A moment hierarchy for spins 3/2 on a polyhedron of 12 quadrilaterals and 1 hexagon

All 16 sites have spin s = 3/2. H = Σ J Sᵢ·Sⱼ over 27 bonds:
J = 1 on the path 1–2–…–15, 1–6, 1–12, 2–11, 3–10, 4–9, 5–8, 7–12, 8–15, 8–16, 10–13, 10–16, 12–15, 14–16
It has 4.3×10⁹ states and 6 site symmetries. Enclose its ground-state energy E₀.

Bounds, including those in the coupled state's steps, are rounded outwards (lower ones down, upper ones up). Gaps and percentages come from the printed bounds.

Luttinger–Tisza. As a matrix, J + diag(μ) ⪰ 0 for μ = 3 on {1…7,9,11,13,14,15,16} and 5 on {8,10,12}. Then H + ½Σ μSᵢ² is a sum of squares, and E₀ ≥ −½Σ μ s(s+1) = −½(13×3×3.75 + 3×5×3.75) ≥ −101.250. With s² instead, unentangled states have ⟨H⟩ ≥ −60.750.

Or split H into solvable pieces and their symmetry images, and add up the minima. S(A) sums the spins on the sites A:
  S₈·S(5,7,9,15,16) ≥ −(3/2)×(15/2 + 1) = −12.75; likewise S₁₀·S(3,9,11,13,16) and S₁₂·S(1,7,11,13,15)
  S₂·S(1,3,11) ≥ −(3/2)×(9/2 + 1) = −8.25; likewise S₄·S(3,5,9) and S₆·S(1,5,7)
  S₁₄·S(13,15,16) ≥ −(3/2)×(9/2 + 1) = −8.25
So E₀ ≥ −3×12.75 − 3×8.25 − 8.25 = −71.25. Luttinger–Tisza's optimum would make S₈·S(5,7,9,15,16) ≈ −18.8, below its minimum.

From above, couple spins of sizes a and b to c (a ⊗ b → c), step by step. In a coupled state Sᵢ acts as gᵢS(A) (projection theorem), with g = 1 at first. Joining A to B adds the energy K times the product S(A)·S(B), where K = Σ J gᵢgⱼ over the bonds between them:
  Align S(1,7,11) to 9/2: g = 1/3.
  Align S(2,4,10) to 9/2: g = 1/3.
  Align S(5,9) to 3: g = 1/2.
  Align S(6,8) to 3: g = 1/2.
  Align S(13,15,16) to 9/2: g = 1/3.
  S(13,15,16) with S₁₄, 9/2 ⊗ 3/2 → 3: product (12 − 24.75 − 3.75)/2 = −8.25, K = 3×1×(1/3) = 1, energy −8.25; g scales by (24.75 − 8.25)/12 = 11/8 and −3/8.
  S(1,7,11) with S(13,14,15,16), 9/2 ⊗ 3 → 15/2: product (63.75 − 24.75 − 12)/2 = 13.5, K = 0, energy 0; g scales by (24.75 + 13.5)/63.75 = 3/5 and 2/5.
  S(1,7,11,13,14,15,16) with S₁₂, 15/2 ⊗ 3/2 → 6: product (42 − 63.75 − 3.75)/2 = −12.75, K = 3×1×(1/5) + 2×1×(11/60) = 29/30, energy −12.325; g scales by (63.75 − 12.75)/42 = 17/14 and −3/14.
  S(1,7,11…16) with S(5,9), 6 ⊗ 3 → 9: product (90 − 42 − 12)/2 = 18, K = 0, energy 0; g scales by (42 + 18)/90 = 2/3 and 1/3.
  S(1,5,7,9,11…16) with S(6,8), 9 ⊗ 3 → 6: product (42 − 90 − 12)/2 = −30, K = 3×1×(17/105)×(1/2) + 3×1×(1/6)×(1/2) + 2×1×(187/1260)×(1/2) = 202/315, energy −404/21; g scales by (90 − 30)/42 = 10/7 and −3/7.
  S(1,5…9,11…16) with S₃, 6 ⊗ 3/2 → 15/2: product (63.75 − 42 − 3.75)/2 = 9, K = 0, energy 0; g scales by (42 + 9)/63.75 = 4/5 and 1/5.
  S(1,3,5…9,11…16) with S(2,4,10), 15/2 ⊗ 9/2 → 3: product (12 − 63.75 − 24.75)/2 = −38.25, K = 3×1×(136/735)×(1/3) + 3×1×(1/5)×(1/3) + 3×1×(4/21)×(1/3) + 2×1×(374/2205)×(1/3) = 911/1323, energy < −26.338.
So E₀ ≤ −8.25 − 12.325 − 404/21 − 26.338 < −66.151, with S = 3.

Matrix-product states of spin 3 keeping 10, 30, 100 and 300 multiplets (17 s) certify E₀ ≤ −68.377, −68.975, −69.047 and −69.050. From below, minimize ⟨H⟩ over moments that obey ⟨O†O⟩ ≥ 0 for O in a growing span of operators, and two commutator conditions that any ground state meets. Quadratics are Sᵢ·Sⱼ, Sᵢ×Sⱼ and the symmetric traceless tensors SᵢᵃSⱼᵇ (also with i = j). Gaps are relative to the best trial energy, −69.050:
  the identity and the 16 spins, which is Luttinger–Tisza with the best μ (30 moments, <0.1 s): E₀ ≥ −101.250, gap 47%
  + quadratics on the 27 bonds (292 moments, 0.1 s): E₀ ≥ −70.576, gap 2.2%
  + quadratics on 72 pairs within distance 2 (1049 moments, 1 s): E₀ ≥ −69.412, gap 0.52%
  + quadratics on all 120 pairs (1370 moments, 3 s): E₀ ≥ −69.222, gap 0.25%
  + ⟨[H, Sᵢ·Sⱼ×Sₖ]⟩ = 0 (1370 moments, 4 s): E₀ ≥ −69.220, gap 0.25%
  + ⟨[O†, [H, O]]⟩ ≥ 0 (1370 moments, 10 s): E₀ ≥ −69.193, gap 0.21%
So −4.3246 ≤ E₀/16 ≤ −4.3156. Entanglement gains at least −60.75 + 69.05 = 8.3, and the enclosure's width, 0.143, is 1.7% of that.

The quadratics gain 32.028 in reaching −69.222. That bound falls to −71.660 (8% of the gain lost) without Sᵢ·Sⱼ, falls to −85.220 (50% of the gain lost) without Sᵢ×Sⱼ and barely changes without the tensors.

Uncertified mean ⟨Sᵢ·Sⱼ⟩ in the last relaxation (trial state in brackets), for 36 of the 120 pairs:
  distance 1: −2.64 (−2.63) on 6 pairs like 1–2, −2.47 (−2.47) on 3 pairs like 1–12, −2.70 (−2.69) on 3 pairs like 2–11, −2.48 (−2.48) on 6 pairs like 7–8, −2.49 (−2.48) on 6 pairs like 8–15, −2.68 (−2.68) on 3 pairs like 13–14
  distance 2: 2.07 (2.07) on 3 pairs like 1–3
  distance 3: −1.97 (−2.00) on 3 pairs like 1–4
  distance 4: 1.97 (1.99) on 3 pairs like 1–9
The pieces' gap of 3.2% arises as the trial state's unrounded correlations give S₈·S(5,7,9,15,16) ≈ −12.39 against −12.75, S₂·S(1,3,11) ≈ −7.95 against −8.25 and S₁₄·S(13,15,16) ≈ −8.03 against −8.25.

With ⟨H⟩ at most the trial energy, quadratics and commutators certify that in any ground state ⟨Sᵢ·Sⱼ⟩, averaged over the 3 pairs like 1–12, is in [−2.53, −2.38], below the unentangled limit −2.25. Likewise 11.7 ≤ S(S+1) ≤ 12.9, so the total spin is 3. As no loop is frustrated, Lieb–Mattis agrees.